The magnetization curve of the spin-(½, 1, 1, ½) Heisenberg orthogonal-dimer chain

Each cell n ∈ ℤ has spins aₙ, bₙ, cₙ and dₙ of lengths ½, 1, 1 and ½ (ħ = 1), and

H = H₀ − h Sᶻ_total, with H₀ = Σₙ [aₙ·bₙ + aₙ·cₙ + bₙ·dₙ + cₙ·dₙ + 1.5 (bₙ·cₙ + dₙ·aₙ₊₁)].

Bound M, the ground state's Sᶻ per cell, for h ≥ 0.

Bounds on energies, M and h are rounded outwards (lower ones down, upper ones up). Widths come from the printed bounds.

Let e(h) be the ground-state energy per cell. At h = 1.6, the translates of

K = a₂·b₂ + a₂·c₂ + b₂·d₂ + c₂·d₂ + 1.5 b₂·c₂ + 0.75 d₁·a₂ + 0.75 d₂·a₃ − 1.25 aᶻ₂ − 0.35 aᶻ₃ − 1.6 bᶻ₂ − 1.6 cᶻ₂ − 0.25 dᶻ₁ − 1.35 dᶻ₂

add up to H. The lowest sectors of K begin at −4.625 for total Sᶻ = 0 (36 states), −4.599 for 1 (30), −4.236 for 2 (17) and −3.325 for 3 (6). So e(1.6) ≥ −4.625.

Below, L ≤ e comes in the same way from clusters of up to seven spins, with the best added operator that cancels between translates. These are separate certificates, which are not printed, and L(1.6) = −4.553 improves on the bound from K. A matrix-product state with ⟨H₀⟩ ≤ ε and magnetization m (both rounded safely) gives e ≤ U = ε − hm, rounded up. Reversing all spins shows that M ≥ 0 for h > 0. A ground state at h is a trial state at h′, so (h′ − h)M ≤ U(h) − L(h′), and the best h′ on each side gives the last column. A cluster certificate proves M = 3 for h > 4.138.

h | ε | m | U | L | proved M
0 | −4.12499 | 0 | −4.12499 | −4.12501 | within ±0.00005
0.4 | −4.12499 | 0 | −4.12499 | −4.12501 | 0 to 0.0096
0.8 | −3.7262 | 0.5 | −4.1262 | −4.1288 | 0.002 to 0.51
1.2 | −3.7262 | 0.5 | −4.3262 | −4.3281 | 0.493 to 0.567
1.6 | −3.7262 | 0.5 | −4.5262 | −4.553 | 0.49 to 0.95
2 | −2.8733 | 1 | −4.8733 | −4.903 | 0.80 to 1.14
2.4 | −2.8733 | 1 | −5.2733 | −5.328 | 0.92 to 1.45
2.8 | −1.5635 | 1.5098 | −5.7909 | −5.852 | 1.15 to 1.84
3.2 | −0.12499 | 2 | −6.52499 | −6.52501 | 1.68 to 2.01
3.6 | −0.12499 | 2 | −7.32499 | −7.32501 | 1.99 to 2.23
4 | 2.3523 | 2.6278 | −8.1589 | −8.213 | 2.08 to 2.92
4.4 | 3.875 | 3 | −9.325 | −9.325 | 3

The trial energy −4.12499 exceeds L(0.4) by at most 0.00002, so M ≤ 0.00002/(0.4 − h) below 0.4. For 0 < h ≤ 0.3, this keeps M within 0 to 0.00020. The trial state at h = 0 has, averaged over n, ⟨aₙ·bₙ⟩ = 0.000, ⟨aₙ·cₙ⟩ = 0.000, ⟨bₙ·dₙ⟩ = 0.000, ⟨cₙ·dₙ⟩ = 0.000, ⟨bₙ·cₙ⟩ = −2.000 and ⟨dₙ·aₙ₊₁⟩ = −0.750.

The trial energy −3.7262 − 0.5h exceeds L(0.8) by at most 0.0026 and L(1.6) by at most 0.0268, so 0.5 − 0.0026/(h − 0.8) ≤ M ≤ 0.5 + 0.0268/(1.6 − h) in between. For 1 ≤ h ≤ 1.4, this keeps M within 0.48 to 0.64, where 1/2 is 1/6 of saturation. The trial state at h = 0.8 has, averaged over n, ⟨aᶻₙ⟩ = 0.050, ⟨bᶻₙ⟩ = 0.200, ⟨cᶻₙ⟩ = 0.200, ⟨dᶻₙ⟩ = 0.050, ⟨aₙ·bₙ⟩ = −0.161, ⟨aₙ·cₙ⟩ = −0.161, ⟨bₙ·dₙ⟩ = −0.161, ⟨cₙ·dₙ⟩ = −0.161, ⟨bₙ·cₙ⟩ = −1.500 and ⟨dₙ·aₙ₊₁⟩ = −0.555.

The trial states stay at m ≈ 1 (1/3 of saturation) from h = 2 to 2.4, but with U − L up to 0.0547 there, M is held only loosely. The trial state at h = 2 has, averaged over n, ⟨aᶻₙ⟩ = 0.059, ⟨bᶻₙ⟩ = 0.441, ⟨cᶻₙ⟩ = 0.441, ⟨dᶻₙ⟩ = 0.059, ⟨aₙ·bₙ⟩ = −0.111, ⟨aₙ·cₙ⟩ = −0.111, ⟨bₙ·dₙ⟩ = −0.111, ⟨cₙ·dₙ⟩ = −0.111, ⟨bₙ·cₙ⟩ = −1.000 and ⟨dₙ·aₙ₊₁⟩ = −0.620.

The trial energy −0.12499 − 2h exceeds L(3.2) by at most 0.00002 and L(3.6) by at most 0.00002, so 2 − 0.00002/(h − 3.2) ≤ M ≤ 2 + 0.00002/(3.6 − h) in between. For 3.3 ≤ h ≤ 3.5, this keeps M within 1.99980 to 2.00020, where 2 is 2/3 of saturation. The trial state at h = 3.2 has, averaged over n, ⟨aᶻₙ⟩ = 0.500, ⟨bᶻₙ⟩ = 0.500, ⟨cᶻₙ⟩ = 0.500, ⟨dᶻₙ⟩ = 0.500, ⟨aₙ·bₙ⟩ = 0.250, ⟨aₙ·cₙ⟩ = 0.250, ⟨bₙ·dₙ⟩ = 0.250, ⟨cₙ·dₙ⟩ = 0.250, ⟨bₙ·cₙ⟩ = −1.000 and ⟨dₙ·aₙ₊₁⟩ = 0.250.

At h = 1.2, the rows 0.8 and 1.6 give (−4.1288 + 4.3262)/0.4 ≤ M ≤ (−4.3262 + 4.553)/0.4. That interval depends on the cluster (a run of sites in the order a₁, b₁, c₁, d₁, a₂, …) as follows. The row d₁…a₃ beats the −4.625 of K on the same cluster, because K has only simple weights and no other added operator.

best of up to three clusters of each length, by the sum of both L | L(0.8) | L(1.6) | M(1.2) | width, as a part of saturation | time
a₁…a₂ | −4.34 | −4.734 | 0 to 1.02 | 34% | 0.09 s
d₁…a₃ | −4.195 | −4.604 | 0.32 to 0.70 | 13% | 0.1 s
first table (up to 7 spins) | −4.1288 | −4.553 | 0.493 to 0.567 | 2.5% | 1 s

The rounded table can't prove an exactly flat plateau, but it limits how wide one can be. A state of magnetization M has ⟨H₀⟩ ≥ L + hM for every row of the first table. To be a ground state it must lie at or below every trial energy, which is possible only between the fields listed here for chosen values of M.

M | ⟨H₀⟩ ≥ | lowest h | highest h
0 | −4.12501 | 0 | (−3.7262 + 4.12501)/0.5 ≤ 0.80
1/2 | −3.7281 | (−3.7281 + 4.12499)/0.5 ≥ 0.79 | (−2.8733 + 3.7281)/(1 − 0.5) ≤ 1.71
1 | −2.903 | (−2.903 + 3.7262)/(1 − 0.5) ≥ 1.64 | (−1.5635 + 2.903)/(1.5098 − 1) ≤ 2.63
2 | −0.12501 | (−0.12501 + 1.5635)/(2 − 1.5098) ≥ 2.93 | (2.3523 + 0.12501)/(2.6278 − 2) ≤ 3.95